Random pinning in a harmonic sodalite net: the zero-point energy

Atoms of mass 1 on the infinite sodalite net (the corners and edges of space-filling truncated octahedra) have one displacement x each. A site has 4 neighbours. A bond costs ½K(x_i − x_j)², with K = 1, and each site has a tether 2x². Independently, with probability 1/2, each tether has its stiffness multiplied by 16.
Bound the quantum ground-state energy per atom, e, with ħ = 1.

Bounds and ranges, including those in percent, are rounded outwards (lower ends down, upper ends up). Gaps and other percentages come from the printed bounds.

Let ξ = 1 or 16 be the factor on a tether's stiffness, so that ξ_k = ⟨ξᵏ⟩ = 17/2, 257/2, 4097/2, 65537/2. With D the force-constant matrix in mass-weighted coordinates, e = ½ tr √D per atom. This is 1.402694 to 1.402695 if every ξ = 1, and 4.122659 to 4.122660 if every ξ = 16. It is jointly concave in the ξ's and, as a trace norm, jointly convex in their square roots. By Jensen's inequality, the uniform crystal with ξ = 17/2 gives e ≤ 3.082, and that with ξ = 25/4 = ⟨√ξ⟩² gives e ≥ 2.690. Raising one ξ lowers D^(−1/2), and with it the slope of e in any other, so e is also concave in the probability. Two pure domains thus give e ≥ 1/2 × 1.402694 + 1/2 × 4.122659 ≥ 2.762.

At most μ₀ = 1 mode per atom can have ω > 0. The moments μ_k = tr Dᵏ per atom are sums over closed walks on the atoms. Staying has the weight (4 + 4ξ)/m, and stepping along a bond −K/m. Using one tether j times brings a factor ξ_j:
μ₁ = 4 + 4ξ₁ = 38
μ₂ = 20 + 32ξ₁ + 16ξ₂ = 2348
μ₃ = 112 + 240ξ₁ + 192ξ₂ + 64ξ₃ = 157928
μ₄ = 672 + 1792ξ₁ + 1792ξ₂ + 128ξ₁² + 1024ξ₃ + 256ξ₄ = 10741824

Now 2e sums ω over the modes, and μ_k sums ω²ᵏ. By Hölder's inequality, e ≤ ½√(μ₀μ₁) ≤ 3.0823 and e ≥ ½√(μ₁³/μ₂) ≥ 2.4171. Polynomials that are nonnegative for ω ≥ 0 and have no odd power beyond ω, summed over the modes, do better:
(ω − 3)²(ω − 8)²(ω² + 22ω + 145) = ω⁶ − 170ω⁴ + 13465ω² − 63888ω + 83520 ≥ 0, so 127776e ≤ 83520μ₀ + 13465μ₁ − 170μ₂ + μ₃, or e ≤ 2.7702.
ω(ω − 3)²(ω − 8)²(145ω³ + 3190ω² + 23929ω + 63888) = 145ω⁸ − 21746ω⁶ + 1037665ω⁴ − 19949760ω² + 36799488ω ≥ 0, so 73598976e ≥ 19949760μ₁ − 1037665μ₂ + 21746μ₃ − 145μ₄, or e ≥ 2.6955.

Such polynomials with n double roots need the moments up to μ_2n, and the best roots are Gauss nodes. The moments are exact, from an expansion in the fluctuations of ξ with the listed number of terms.
n | μ_2n/μ_(2n−1) | terms | e ≥ | e ≤ | gap/upper bound | seconds from n − 1 to n
2 | 68.0 | 24 | 2.7520 | 2.7668 | 0.53% | 0.002
3 | 68.2 | 84 | 2.7603 | 2.7657 | 0.20% | 0.002
4 | 68.2 | 276 | 2.764482 | 2.764761 | 0.010% | 0.002
5 | 68.3 | 884 | 2.764643 | 2.764752 | 0.0039% | 0.005
6 | 68.4 | 2786 | 2.764735 | 2.764742 | 0.00025% | 0.01
In all, 2.764735 ≤ e ≤ 2.764742.

The random mixture lies 0.074% to 0.075% above two pure domains. At other probabilities, with n = 11:
probability | μ₁ | μ₂ | e ≥ | e ≤ | excess over domains
0.1 | 14 | 524 | 1.675449 | 1.675450 | 0.045% to 0.046%
0.25 | 23 | 1208 | 2.084252 | 2.084253 | 0.075% to 0.076%
0.75 | 53 | 3488 | 3.444199 | 3.444200 | 0.044% to 0.045%
0.9 | 62 | 4172 | 3.851393 | 3.851394 | 0.018% to 0.019%